Ground-state bootstrap of four planar rotors with nematic coupling

The angles φⱼ have period 2π, and nⱼ = −i ∂/∂φⱼ has no cut-off. H = 2n₁² + n₂² + n₃² + n₄² + V, with
  V = cos 2φ₂ − cos 2φ₄ − 6 cos(2φ₁ − 2φ₄) − 6 cos(2φ₁ − 2φ₂) − 6 cos(2φ₃ − 2φ₄).
Bound the ground energy E₀ on both sides.

Bounds are rounded outwards (lower ones down, upper ones up). Gaps and growth factors come from the printed numbers.

The ground state is invariant under φ₄ → φ₄ + π, φ₃ → φ₃ + π, φ₂ → φ₂ + π, φ₁ → φ₁ + π and (φ₁, φ₂, φ₃, φ₄) → (−φ₁, −φ₂, −φ₃, −φ₄). For an angle θ, write i[H, θ] = 2κm with [θ, m] = i, and V′ = i[m, V]. The stationarity of m sin tθ is the recursion 2κt⟨m cos tθ m⟩ = ⟨V′ sin tθ⟩ − ½κt³⟨cos tθ⟩. For instance, at t = 1:
  θ = 2φ₁ − 2φ₄: κ = 12, m = (2n₁ − n₄)/6, V′ = (−sin 2φ₄ + 18 sin(2φ₁ − 2φ₄) + 12 sin(2φ₁ − 2φ₂) + 6 sin(2φ₃ − 2φ₄))/3
    ⟨m cos θ m⟩ = (18 + ⟨cos 2φ₁⟩ − 36⟨cos(2φ₁ − 2φ₄)⟩ + 6⟨cos(2φ₁ − 2φ₃)⟩ + 12⟨cos(2φ₂ − 2φ₄)⟩ − ⟨cos(2φ₁ − 4φ₄)⟩ − 18⟨cos(4φ₁ − 4φ₄)⟩ − 12⟨cos(4φ₁ − 2φ₂ − 2φ₄)⟩ − 6⟨cos(2φ₁ + 2φ₃ − 4φ₄)⟩)/144
  θ = 2φ₁ − 2φ₂: κ = 12, m = (2n₁ − n₂)/6, V′ = (sin 2φ₂ + 12 sin(2φ₁ − 2φ₄) + 18 sin(2φ₁ − 2φ₂))/3
    ⟨m cos θ m⟩ = (18 − ⟨cos 2φ₁⟩ − 36⟨cos(2φ₁ − 2φ₂)⟩ + 12⟨cos(2φ₂ − 2φ₄)⟩ + ⟨cos(2φ₁ − 4φ₂)⟩ − 12⟨cos(4φ₁ − 2φ₂ − 2φ₄)⟩ − 18⟨cos(4φ₁ − 4φ₂)⟩)/144

For a real periodic F, H is the local energy ε = (H exp F)/exp F plus a positive form in the operators ∂ⱼ − ∂ⱼF. Take
  F = −0.08 cos 2φ₂ + 0.05 cos 2φ₄ + 0.25 cos(2φ₁ − 2φ₄) + 0.29 cos(2φ₁ − 2φ₂) + 0.43 cos(2φ₃ − 2φ₄)
  ∂₁F = −0.5 sin(2φ₁ − 2φ₄) − 0.58 sin(2φ₁ − 2φ₂)
  ∂₂F = 0.16 sin 2φ₂ + 0.58 sin(2φ₁ − 2φ₂)
  ∂₃F = −0.86 sin(2φ₃ − 2φ₄)
  ∂₄F = −0.1 sin 2φ₄ + 0.5 sin(2φ₁ − 2φ₄) + 0.86 sin(2φ₃ − 2φ₄)
  ε = −1.637 + 0.0428 cos 2φ₁ + 0.68 cos 2φ₂ − 0.086 cos 2φ₃ − 0.8 cos 2φ₄ − 3 cos(2φ₁ − 2φ₄) − 0.43 cos(2φ₁ − 2φ₃) − 2.52 cos(2φ₁ − 2φ₂) + 0.0128 cos 4φ₂ − 0.58 cos(2φ₂ − 2φ₄) − 2.56 cos(2φ₃ − 2φ₄) + 0.005 cos 4φ₄ + 0.05 cos(2φ₁ − 4φ₄) − 0.0928 cos(2φ₁ − 4φ₂) + 0.086 cos(2φ₃ − 4φ₄) + 0.375 cos(4φ₁ − 4φ₄) + 0.58 cos(4φ₁ − 2φ₂ − 2φ₄) + 0.5046 cos(4φ₁ − 4φ₂) + 0.43 cos(2φ₁ + 2φ₃ − 4φ₄) + 0.7396 cos(4φ₃ − 4φ₄)
A sum of squares proves ε ≥ −8.7, so E₀ ≥ −8.7.

At level L, an operator O combines products of up to L of V's exponentials, and of up to L − 1 with one nⱼ. Every state has ⟨O†O⟩ ≥ 0, and the ground state is stationary and has ⟨O†[H, O]⟩ ≥ 0 too. The least and greatest ⟨H⟩ that they allow bound E₀, by exactly checked semidefinite duals. The gap is from the lower bound to the best trial energy, relative to the energy gained from V, −E₀ ≈ 4.96.

L | operators | lower, from ⟨O†O⟩ alone | lower | upper | gap | seconds
1 | 15 | −7.15 | −6.19 | none | 0.25 | 0.2
2 | 99 | −5.21 | −5.040 | 2.78 | 0.015 | 120

Trial states give E₀ ≤ −2.53 (a product state) and E₀ ≤ −4.964 (all |nⱼ| ≤ 9). With constraints left out at level 2:

restriction | lower | distance from the best trial energy grows by
no exponential multiplies an nⱼ | −5.28 | ×4.2
no new operator uses 2φ₂ | −5.07 | ×1.4
no new operator uses 2φ₄ | −5.08 | ×1.5

The constraints bound other means too. The last two columns are uncertified.

mean of | certified at level 2, with ⟨H⟩ ≤ the trial energy | an optimum of ⟨O†O⟩ ≥ 0 at level 1 | product state
cos(2φ₁ − 2φ₂) | [0.40, 0.52] | 0.54 | 0.32
cos(2φ₁ − 2φ₄) | [0.41, 0.53] | 0.55 | 0.44

The harmonic approximation min V + ½Σω, with min V ≈ −18.166 and ω ≈ 0.86, 5.45, 10.36, 15.65, gives −2.006, which is provably too high.